Weighted clusters for a Kitaev–Γ-type model on a bond-depleted checkerboard lattice, K = (−1, −1), Γ = 1

Spins 1/2 with Pauli matrices σ = (X, Y, Z) sit on an infinite checkerboard lattice with 1/2 of its bonds removed. Its 2D cell has four sites (A1 to A4), and A4(1,0) is A4 shifted by (1,0) cells. Each cell's six bonds form two symmetry classes:
class 1, K₁ = −1: x-bonds A1–A4, A2–A3 (making dimers)
class 2, K₂ = −1: y-bonds A1–A2, A3–A4(1,0); z-bonds A1–A2(−1,−1), A3–A4(0,1) (making chains)
H = Σ K σᵞᵢσᵞⱼ + Γ Σ (σᵅᵢσᵝⱼ + σᵝᵢσᵅⱼ) counts each bond once, with Γ = 1. Here γ is the bond's own axis, and α and β are the other two. Bound the ground-state energy per site, e.

Bounds are rounded outwards (lower ones down, upper ones up), and a tiny safety margin can shift even round values. Unless stated otherwise, gaps and percentages come from the printed numbers.

Let k₁, k₂ be the means of ⟨σᵞσᵞ⟩ over each class and g₁, g₂ those of ⟨σᵅσᵝ + σᵝσᵅ⟩ over each class. Then e = −0.5 k₁ − k₂ + 0.5 g₁ + g₂. A symmetry that permutes the bonds' axes permutes X, Y and Z with them, by a rotation that includes time reversal if the permutation is odd. One bond is diagonal in Bell states, with levels 1, 1, −3, 1. Term by term, e ≥ −(3/2) × 3 = −4.5000.

Any state bounds e from above. These repeat a unit along the given cell vectors, perhaps with commuting or disjoint gates on top, so that interval arithmetic can evaluate them on the infinite lattice.
optimized unit | repeated by | e ≤
twelve unentangled spins | (1,0) (0,3) | −1.3934
twelve spins with 18 commuting gates exp(−iθSᶻSᶻ), one a bond, in local axes | (1,0) (0,3) | −1.9345
two 12-site clusters | (2,−2) (1,2) | −1.8801
one 14-site and one 10-site cluster joined by six 4-site gates | (2,0) (0,3) | −2.0378

For Anderson's cluster bound, spread one cell's total couplings, −2 for k₁, −4 for k₂, 2 for g₁ and 4 for g₂, over the matching terms in a cluster, to make an operator W. Averaged over its symmetry copies, ⟨W⟩ = 4e in the ground state, so e ≥ λ/4 for its lowest eigenvalue λ. The weights can be tuned, and other terms added with weights that cancel over equivalent places, since neither changes that average. These are five of 38 clusters tried with tuned weights, each the best trade-off of bound and simplicity in its size range, except IV, picked as a weaker contrast:
I, A1 with its three neighbours and one further site: A1, A4, A2(−1,−1), A2, A3(0,−1)
II, A1 with its three neighbours and three further sites: A1, A4, A2(−1,−1), A2, A3(−1,−1), A3(0,−1), A1(−1,−1)
III, A1 with its three neighbours and four further sites: A1, A4, A2(−1,−1), A2, A3(−1,−1), A3(−1,0), A3(0,−1), A1(−1,−1)
IV, a class-1 bond with its four neighbours and two further sites: A1, A4, A2, A3(−1,0), A3(0,−1), A2(−1,−1), A3, A2(−1,0)
V, a class-1 bond with its four neighbours and four further sites: A1, A4, A2, A3(−1,0), A3(0,−1), A2(−1,−1), A2(0,−1), A3(−1,−1), A1(1,1), A4(−1,1)

The table has certified lower bounds on e, with the number of free weights in brackets. The gap is from a row's best bound to the best trial state's energy, relative to that energy's magnitude, 2.0378.
cluster | sites | bonds by class | equal weights | tuned weights | added pair terms | added four-site terms | gap | seconds
I | 5 | 1+3 | −2.6630 | −2.5001 (4) | −2.5001 (35) | −2.5001 (71) | 23% | 0.5
II | 7 | 2+4 | −2.7155 | −2.4562 (8) | −2.4101 (82) | not run | 18% | 5
III | 8 | 2+5 | −2.5273 | −2.3928 (10) | −2.3432 (122) | not run | 15% | 12
IV | 8 | 3+4 | −2.8283 | −2.4566 (4) | −2.4029 (35) | not run | 18% | 2
V | 10 | 3+6 | −2.8228 | −2.4140 (6) | not run | not run | 18% | 2
On III, tuned weights close 27% of the gap from −2.5273 and added pair terms 10%. The 8 sites of III beat the 10 of V by 0.0708.

Number the sites of III from 1 to 8. Each row's terms share its weight evenly.
for | terms | equal weight | mean in a ground state of that W | tuned weight
k₁ | 1–2 | −1 | 0.375 | −1.4
k₁ | 3–5 | −1 | 0.739 | −0.6
k₂ | 1–3 | −0.8 | 0.252 | −1.5
k₂ | 1–4 | −0.8 | 0.820 | −0.7
k₂ | 2–6 | −0.8 | 0.591 | −0.6
k₂ | 2–7 | −0.8 | 0.625 | −0.6
k₂ | 3–8 | −0.8 | 0.537 | −0.6
g₁ | 1–2 | 1 | −0.753 | 1.4
g₁ | 3–5 | 1 | −1.438 | 0.6
g₂ | 1–3 | 0.8 | −0.564 | 1.5
g₂ | 1–4 | 0.8 | −1.607 | 0.7
g₂ | 2–6 | 0.8 | −1.232 | 0.6
g₂ | 2–7 | 0.8 | −1.197 | 0.6
g₂ | 3–8 | 0.8 | −1.079 | 0.6
Equal weights let g₂ be −1.607 on 1–4 but −0.564 on the equivalent 1–3. Tuning gives these two terms the weights 0.70 and 1.5, and both means become −1.077 in a mixture of the tuned W's lowest states. With these rounded weights, interval Cholesky factorization proves W ≥ −9.5737, so e ≥ −2.3935. The table's −2.3928 comes from a separate certificate, with the weights tuned to seven decimals.

That optimum still tells apart operators that the lattice makes equivalent. Added terms equalize the sets (a), (b) and (c) in turn, each the best of up to four tried, using five of the 112 further free weights.
set | added terms | mean just before its turn | weight
(a) | Y₃Z₆ | 0.248 | −0.29
(a) | Z₄Y₇ | 0.415 | 0.29
(b) | X₁Y₇ | −0.231 | 0.23
(b) | X₂Y₃ | −0.247 | 0.37
(b) | X₅Z₈ | −0.329 | −0.6
(c) | Z₁X₇ | 0.279 | −0.13
(c) | Z₂X₃ | 0.246 | −0.38
(c) | Y₅X₈ | 0.403 | 0.51
The 14 earlier weights are now −1.02, −0.98, −1.71, −0.63, −0.73, −0.72, −0.21, 1.28, 0.72, 1.32, 0.6, 0.5, 0.49, 1.09. With this rounding, W ≥ −9.5083, so e ≥ −2.3771, a gain of 0.0164. With unrounded weights, the three steps bring 26%, 16% and 58% of the gain. The table's −2.3432 comes from a separate certificate, with all 122 free weights tuned to seven decimals.

The best lower bound is the table's entry for III with added pair terms, whose certificate isn't printed. So −2.3432 ≤ e ≤ −2.0378, which is 0.6444 to 0.9498 below the unentangled state's −1.3934. Diagonalizing 16 sites with periods (1,0) (0,4) gives an uncertified −2.1079.
uncertified mean | optimum of cluster III | best trial state | difference × coefficient in e
k₁ | 0.4780 | 0.4403 | 0.0189
k₂ | 0.5420 | 0.4672 | 0.0748
g₁ | −0.9560 | −0.7620 | 0.0970
g₂ | −1.0841 | −0.9695 | 0.1146
The last column adds up to 0.3053, which differs from cluster III's gap of 0.3054 owing to rounding.

Retuning cluster III, without added terms, at other values of Γ gives these bounds, beside its uncertified means:
Γ | e ≥ | k₁ | k₂ | g₁ | g₂
0.25 | −1.2152 | 0.55 | 0.56 | −0.94 | −1.05
0.5 | −1.6014 | 0.54 | 0.55 | −1.00 | −1.06
0.75 | −1.9953 | 0.53 | 0.54 | −1.02 | −1.07
1.25 | −2.7925 | 0.51 | 0.53 | −1.04 | −1.08
1.5 | −3.1937 | 0.50 | 0.53 | −1.05 | −1.08
2 | −3.9989 | 0.50 | 0.53 | −1.05 | −1.09
Used as a trial state at another Γ, the original ground state has energy e + (0.5 g₁ + g₂)(Γ − 1), which can't be below that row's bound. Since e ≤ −2.0378, Γ = 2 gives 0.5 g₁ + g₂ ≥ (−3.9989 + 2.0378)/1 ≥ −1.962 and Γ = 0.25 gives 0.5 g₁ + g₂ ≤ (−1.2152 + 2.0378)/(−0.75) ≤ −1.096.